Free energy of the two-species Widom–Rowlinson gas on the square lattice with axial second neighbours

The infinite square lattice with axial second neighbours has a site at each integer (x,y). Bonds join sites that differ by (1,0), (0,1) or (2,0). Each site is empty (0, with n = 0) or holds a particle a or b (n = 1). cᵢⱼ is 1 for two particles of different species and otherwise 0. The Boltzmann weight has a factor (1 − cᵢⱼ) for each bond and (1/4)^nᵢ for each site. Z sums these weights on a box of N sites with free boundaries. Bound p = lim (ln Z)/N, which is −βf per site.

Bounds are rounded outwards (lower ones down, upper ones up). Gaps and percentages come from the printed numbers.

Give the states 0, a, b independent probabilities (4/5, 1/5, 0) on every site, which breaks no exclusion. By Gibbs–Bogoliubov, p is at least any state's entropy plus its mean log weight, here 0.5004 + (1/5) ln(1/4), so p ≥ 0.2231.

Order the sites by y, then x, and write the weight as a product of one factor W per site, which depends on that site and on a few earlier ones, its shield. Summing over the last site turns its W into a number R(shield), and so on backwards, so each site multiplies Z by between min R and max R. Moving a positive factor from some sites in one W to their translates in another leaves p unchanged, and can make R more even. Site 0 is the origin, and its shield is the first k of 1, 2, … = (−1,0), (−2,0), (0,−1), (2,−1), (1,−1), (3,−1), (4,−1), (5,−1), (−3,0), (6,−1). Shield states are listed up to permuting the species. States that break an exclusion within the shield cannot occur, and are left out.

With nothing moved, only the sites that interact with site 0 matter.
With the exclusion already obeyed on 1–2, W = (1 − c₀₁)(1 − c₀₂)(1 − c₀₃) · (1/4)^n₀, so R(000) = 1 + 2×1/4 = 3/2, R(0ab) = R(a0b) = R(aab) = 1, and otherwise R = 5/4.
Hence 1 ≤ e^p ≤ 3/2, and 0.000 ≤ p ≤ 0.406.

At k = 3, move factors from 1 to 0; 2 to 0; 3 to 0 and 1,2 to 0,1.
With the exclusion already obeyed on 1–2, W = (1 − c₀₁)(1 − c₀₂)(1 − c₀₃) · (1/4)^n₀ · (7/8)^(2n₀ − n₀n₁ − n₁ + n₁n₂ − n₂) · (6/7)^(n₀ − n₃), so R(000) = 1 + 2×21/128 = 85/64, R(00a) = 1043/768, R(0a0) = 149/112, R(0aa) = 149/96, R(0ab) = R(a0b) = R(aab) = 4/3, R(a00) = R(aa0) = 19/14, R(a0a) = R(aaa) = 4/3 + 1/4 = 19/12.
Hence 85/64 ≤ e^p ≤ 19/12, and 0.283 ≤ p ≤ 0.460.

Next, arbitrary moved factors are optimized for each side separately, the lower one by a local search. The upper bound is then the Markov entropy decomposition, which replaces the entropy per site by that of a site given its shield. Gaps are relative to Δ ≈ 0.298, the midpoint of the best bounds.
k | shield states | p ≥ | p ≤ | gap/Δ | time
3 | 11 | 0.284 | 0.323 | 13% | 0.2 s
4 | 25 | 0.285 | 0.323 | 13% | 0.2 s
5 | 53 | 0.2913 | 0.3011 | 3.3% | 0.3 s
6 | 116 | 0.2940 | 0.2997 | 1.9% | 0.4 s
7 | 256 | 0.2965 | 0.2988 | 0.77% | 0.6 s
8 | 564 | 0.2968 | 0.2984 | 0.54% | 2 s
9 | 1,208 | 0.2970 | 0.2981 | 0.37% | 6 s
10 | 2,663 | 0.29719 | 0.29794 | 0.25% | 30 s

Adding (1,−1) at k = 5 divides the gap by 3.9, while adding (2,−1) at k = 4 removes 2.6% of it. The Bethe approximation, 0.2954, lies 0.60% of Δ below the best lower bound. At k = 8, the upper bound is 0.406 with nothing moved, 0.3545 with one-site factors, 0.3001 with pairs, 0.2985 with triples and 0.2984 with four-site factors, as with all factors.

The local distribution that attains the k = 10 upper bound has, uncertified, ⟨nᵢ⟩ = 0.206, against 0.200 in the product state. With the weight (1/4)^(nᵢ) changed to w^(nᵢ), w = 5/22 gives p ≤ 0.27884 and w = 11/40 gives p ≤ 0.31804. As p is convex in ln w, with slope ⟨nᵢ⟩, chords to p ≥ 0.29719 prove 0.192 ≤ ⟨nᵢ⟩ ≤ 0.219, averaged over sites. For the entropy s = p − ⟨nᵢ⟩ ln(1/4) that means 0.563 ≤ s ≤ 0.602, out of ln 3 = 1.099.